The low levels of LiH₅⁷⁺ as a square bipyramid

Nuclei 1–4 (charge 1) are at height z = 0, 0.84 from the z axis, at azimuths 0°, 90°, 180° and 270°; nucleus 5 (charge 1) is at (0,0,1.44); nucleus 6 (charge 3) is at (0,0,−1.44). They are held fixed. An electron in ℝ³, at distances r₁, …, r₆ from them, has H = −½Δ − 1/r₁ − … − 1/r₅ − 3/r₆ in atomic units. Which levels lie below −2.53125, and in what order?

Bounds are rounded outwards (lower ones down, upper ones up). Gaps come from the printed bounds, as does the estimate's percentage error, which is rounded down.

The point group C₄v makes the sites within {1–4} equivalent. Its 5 symmetry sectors are named here by a function that belongs to each, about the centroid, (s) being the invariant one and φ the azimuth; (x,y) is 2-fold. The second level of (s) is called 2(s). One s orbital on each of the 6 sites spans 3×(s), (x,y) and (x²−y²), and the 18 p orbitals span 4×(s), 5×(x,y), (xy), 2×(x²−y²) and (sin 4φ).

Charge 3 alone has shells at −9/2, −9/8 and −1/2, and the others add −2.75 at its site. First-order perturbation theory within each shell is uncertified, and its states needn't resemble the true ones. Matched to each sector's levels by rank, it puts 1(s) near −7.246, 2(s) near −4.541, 1(x,y) near −3.435, 3(s) near −2.844, 4(s) near −2.429, 2(x,y) near −2.184, 5(s) near −2.036, 1(x²−y²) near −1.954 and 1(xy) near −1.947.

By Birman–Schwinger, the levels below −(2.25)²/2 are as many as the eigenvalues above 2.25 of Σ ZᵢPᵢₙ/n, where Zᵢ is site i's charge and Pᵢₙ projects on its shell n of Sturmians (hydrogen orbitals with exponent 2.25) in the inner product of −½Δ + 2.53125. Past shell N, replacing 1/n by 0 can only lower that count, and by 1/(N+1) only raise it. The larger count is finite once 8/(N+1) < 2.25, from N = 3 on. Interval arithmetic gives these numbers of levels in each sector, and of states in all:
N | (s) | (x,y) | (xy) | (x²−y²) | others | states | time
2 | ≥2 | ≥0 | ≥0 | ≥0 | ≥0 | ≥2 | 10 ms
3 | 2–9 | 1–5 | 0–1 | 0–2 | 0 | 4–22 | 30 ms
4 | 4–6 | 1–2 | 0–1 | 0–1 | 0 | 6–12 | 20 ms
6 | 5–6 | 2 | 1 | 1 | 0 | 11–12 | 40 ms
8 | 5–6 | 2 | 1 | 1 | 0 | 11–12 | 0.1 s
12 | 5 | 2 | 1 | 1 | 0 | 11 | 1.4 s
So exactly 11 states, not counting spin, lie below −2.53125.

Moving the exponent from 2.25 until a count changes encloses each level E.
level | N=4 (0.1 s) | N=8 (0.4 s) | N=12 (2.8 s) | functions | last gap/(−E)
1(s) | [−8.23, −6.34] | [−7.47, −7.09] | [−7.38, −7.23] | 612 | 2%
2(s) | [−5.61, −5.05] | [−5.491, −5.412] | [−5.472, −5.444] | 612 | 0.5%
3(s) | [−3.96, −3.00] | [−3.735, −3.656] | [−3.713, −3.687] | 612 | 0.7%
4(s) | [−3.44, −2.68] | [−3.172, −3.089] | [−3.147, −3.118] | 612 | 0.9%
5(s) | [−3.04, −1.97] | [−2.699, −2.648] | [−2.689, −2.677] | 612 | 0.4%
1(x,y) | [−4.33, −3.93] | [−4.260, −4.241] | [−4.2550, −4.2495] | 972 | 0.1%
2(x,y) | [−3.31, −2.42] | [−3.116, −3.072] | [−3.1064, −3.0971] | 972 | 0.3%
1(xy) | [−2.74, −2.24] | [−2.6823, −2.6760] | [−2.68146, −2.68075] | 444 | 0.03%
1(x²−y²) | [−3.06, −2.34] | [−2.906, −2.881] | [−2.9003, −2.8942] | 522 | 0.2%
Of 25 pairs of levels in different sectors, these columns order 13, 23 and 24. N = 12 proves 1(s) < 2(s) < 1(x,y) < 3(s) < 4(s) < 2(x,y) < 1(x²−y²) < (5(s), 1(xy), overlapping).

The counts are also what Lehmann's method needs. If (H−λ)(H+2.53125) is negative on the span of m independent trial functions of a sector, the top m of its counted levels lie above λ. With Ritz's upper bounds, even-tempered s, p, d and f Gaussians of that symmetry give
1(s) in [−7.316898, −7.316819], 2(s) in [−5.461308, −5.461269], 3(s) in [−3.70253, −3.70241], 4(s) in [−3.13526, −3.13454] and 5(s) in [−2.68556, −2.68488] (231 functions, 12 s);
1(xy) in [−2.6839, −2.6812] (71 functions, 5.3 s).
Taking the better of each pair of bounds, 1(s) < 2(s) < 1(x,y) < 3(s) < 4(s) < 2(x,y) < 1(x²−y²) < 5(s) < 1(xy).

The first excitation, to 2(s), costs between 1.85 and 1.86. The first-order estimate wrongly puts 5(s) below 1(x²−y²). The estimate −1.954 for 1(x²−y²) is at least 32% too high.

With all lengths times 0.5, N = 12 gives 1(s) in [−10.639, −10.614], 2(s) in [−7.527, −7.496], 1(x,y) in [−5.8433, −5.8406], 3(s) in [−4.4583, −4.4543], 4(s) in [−4.035, −4.007], 2(x,y) in [−3.5050, −3.5028], 1(x²−y²) in [−3.2620, −3.2608], 5(s) in [−3.230, −3.218] and 1(xy) in [−3.1947, −3.1944]. So these levels have the same order at both sizes.